The spinless Salpeter equation for two quarks of mass 5 GeV in a Coulomb-plus-square-root potential

In the continuum in three dimensions (ħ = c = 1, r in GeV⁻¹), H = 2√(p² + 25) + V(r), with V = −0.2/r + 0.7√r. Bound the lowest level E for ℓ = 0, 1 and 2. Gaps are relative to the kinetic energy, without the rest mass.

Bounds are rounded outwards (lower ones down, upper ones up). Gaps and other percentages come from the printed numbers.

Two local substitutes for the root give lower bounds. One is Herbst's inequality, which in the sector ℓ is |p| ≥ C/r with C = 2Γ(ℓ/2 + 1)²/Γ(ℓ/2 + ½)². It's applied after √(p² + 25) ≥ s|p| + 5√(1 − s²) for any s in [0, 1]. The other uses that the square root is operator monotone: for any φ(r), 25 + p² ≥ M = 25 + φ′ + (2ℓ + 2)φ/r − φ², so H ≥ V + 2√M if M ≥ 0. From above, the root lies below each tangent (25 + p² + μ²)/(2μ), which gives a Schrödinger operator, and Ritz's method can take it exactly in momentum space. All bounds are proved in interval arithmetic. Brackets show the gap to the best bound on the other side.

For ℓ = 0, where the kinetic energy is about 0.314 (uncertified):
- With C = 2/π and s = 0.26, V + 0.52C/r ≥ 0.7567, with its minimum at r ≈ 0.52, and the mass adds about 9.6561, so E ≥ 10.412 (115%).
- φ = 0.5/r gives M = 0.25/r² + 25 and E ≥ 10.242 (169%), tightest at r ≈ 0.35.
- φ = 0.17/r + 2.21r/(1 + r) gives M = 0.1411/r² + 25 + 5.8786/(1 + r) − 2.21r/(1 + r)² − 4.8841r²/(1 + r)² and E ≥ 10.748 (8.0%), tightest at r ≈ 0.31 and 1.5.
- φ = 0.043/r + 2.14r/(1 + r) + 0.103r/(0.04 + r²) gives M = 0.041151/r² + 25 + 6.23596/(1 + r) + 0.300142/(0.04 + r²) − 2.14r/(1 + r)² − 4.5796r²/(1 + r)² − 0.44084r²/((1 + r)(0.04 + r²)) − 0.216609r²/(0.04 + r²)² and E ≥ 10.7655 (2.4%), tightest at r ≈ 0.40 and 1.3.
- The best φ solves a Klein–Gordon problem: a validated node count shows 25 + p² ≥ max(10.77228 − V, 0)²/4, so E ≥ 10.77228 (0.24%).
- The nonrelativistic tangent μ = 5 adds 10 to the level of p²/5 + V, at most 0.783538, so E ≤ 10.78354 (3.6%).
- The tangent μ = 5.15 adds about 10.004369 to the level of p²/5.15 + V, at most 0.774622, so E ≤ 10.77900 (2.1%).
- The radial function e^(−1.3r) has ⟨V⟩ ≈ 0.461369 and ⟨p²⟩ = 1.69, so Jensen's inequality would put its kinetic term below 10.332474. Its momentum density, ∝ p²/(p² + 1.69)⁴, gives about 10.320668, so E ≤ 10.78204 (3.1%).
- Polynomials of 4, 6 and 8 terms times e^(−2.5r) give E ≤ 10.7730625, 10.7730448 and 10.7730358 (1.5 s).
So 10.77228 ≤ E ≤ 10.7730358, a gap of 0.24%. The last Ritz step gained 1.2% of that.

For ℓ = 1, where the kinetic energy is about 0.306 (uncertified):
- With C = π/2 and s = 0.24, V + 0.48C/r ≥ 1.2236, with its minimum at r ≈ 1.4, and the mass adds about 9.7077, so E ≥ 10.931 (66%).
- φ = 1.5/r gives M = 2.25/r² + 25 and E ≥ 10.906 (74%), tightest at r ≈ 1.3.
- φ = 0.11/r + 2.423r/(2 + r) gives M = 0.3179/r² + 25 + 11.58194/(2 + r) − 2.423r/(2 + r)² − 5.870929r²/(2 + r)² and E ≥ 11.1277 (1.3%), tightest at r ≈ 0.67 and 2.2.
- φ = 0.066/r + 4.04r/(2 + r) − 1.1042r/√(4 + r²) gives M = 0.193644/r² + 25 − 5.3752456/√(4 + r²) + 19.66672/(2 + r) − 1.21925764r²/(4 + r²) + 8.921936r²/((2 + r)√(4 + r²)) − 4.04r/(2 + r)² − 16.3216r²/(2 + r)² + 1.1042r²/(4 + r²)^(3/2) and E ≥ 11.13083 (0.24%), tightest at r ≈ 1.8 and 3.0.
- The best φ gives E ≥ 11.131502 (0.021%).
- The nonrelativistic tangent μ = 5 adds 10 to the level of p²/5 + V, at most 1.1386571, so E ≤ 11.138658 (2.3%).
- The tangent μ = 5.15 adds about 10.0043689 to the level of p²/5.15 + V, at most 1.1298012, so E ≤ 11.134171 (0.87%).
- The radial function r e^(−1.3r) has ⟨V⟩ ≈ 0.8167970 and ⟨p²⟩ = 1.69, so Jensen's inequality would put its kinetic term below 10.3324731. Its momentum density, ∝ p⁴/(p² + 1.69)⁶, gives about 10.3266617, so E ≤ 11.143459 (3.9%).
- Polynomials of 4, 6 and 8 terms times r e^(−2.5r) give E ≤ 11.13168197, 11.13156683 and 11.13156628 (1.6 s).
So 11.131502 ≤ E ≤ 11.13156628, a gap of 0.021%. The last Ritz step gained 0.86% of that.

For ℓ = 2, where the kinetic energy is about 0.329 (uncertified):
- With C = 8/π and s = 0.25, V + 0.5C/r ≥ 1.5254, with its minimum at r ≈ 2.1, and the mass adds about 9.6825, so E ≥ 11.207 (46%).
- φ = 2.5/r gives M = 6.25/r² + 25 and E ≥ 11.197 (49%), tightest at r ≈ 2.0.
- φ = 0.36/r + 3.385r/(5 + r) gives M = 1.6704/r² + 25 + 21.2578/(5 + r) − 3.385r/(5 + r)² − 11.458225r²/(5 + r)² and E ≥ 11.3552 (1.3%), tightest at r ≈ 1.9 and 5.2.
- φ = 0.011/r + 2.86r/(5 + r) + 0.3054r/√(0.04 + r²) gives M = 0.054879/r² + 25 + 2.1310812/√(0.04 + r²) + 19.95708/(5 + r) − 0.09326916r²/(0.04 + r²) − 1.746888r²/((5 + r)√(0.04 + r²)) − 2.86r/(5 + r)² − 8.1796r²/(5 + r)² − 0.3054r²/(0.04 + r²)^(3/2) and E ≥ 11.35901 (0.15%), tightest at r ≈ 1.6 and 3.0.
- The best φ gives E ≥ 11.359478 (0.010%).
- The nonrelativistic tangent μ = 5 adds 10 to the level of p²/5 + V, at most 1.3667322, so E ≤ 11.366733 (2.2%).
- The tangent μ = 5.16 adds about 10.0049612 to the level of p²/5.16 + V, at most 1.3565620, so E ≤ 11.361524 (0.62%).
- The radial function r² e^(−1.3r) has ⟨V⟩ ≈ 1.0415998 and ⟨p²⟩ = 1.69, so Jensen's inequality would put its kinetic term below 10.3324731. Its momentum density, ∝ p⁶/(p² + 1.69)⁸, gives about 10.3287008, so E ≤ 11.370301 (3.3%).
- Polynomials of 4, 6 and 8 terms times r² e^(−2r) give E ≤ 11.3596472, 11.3595128 and 11.3595114 (1.3 s).
So 11.359478 ≤ E ≤ 11.3595114, a gap of 0.010%. The last Ritz step gained 4.2% of that.

The step from ℓ = 0 to ℓ = 1 is therefore between 0.35846 and 0.35929 GeV.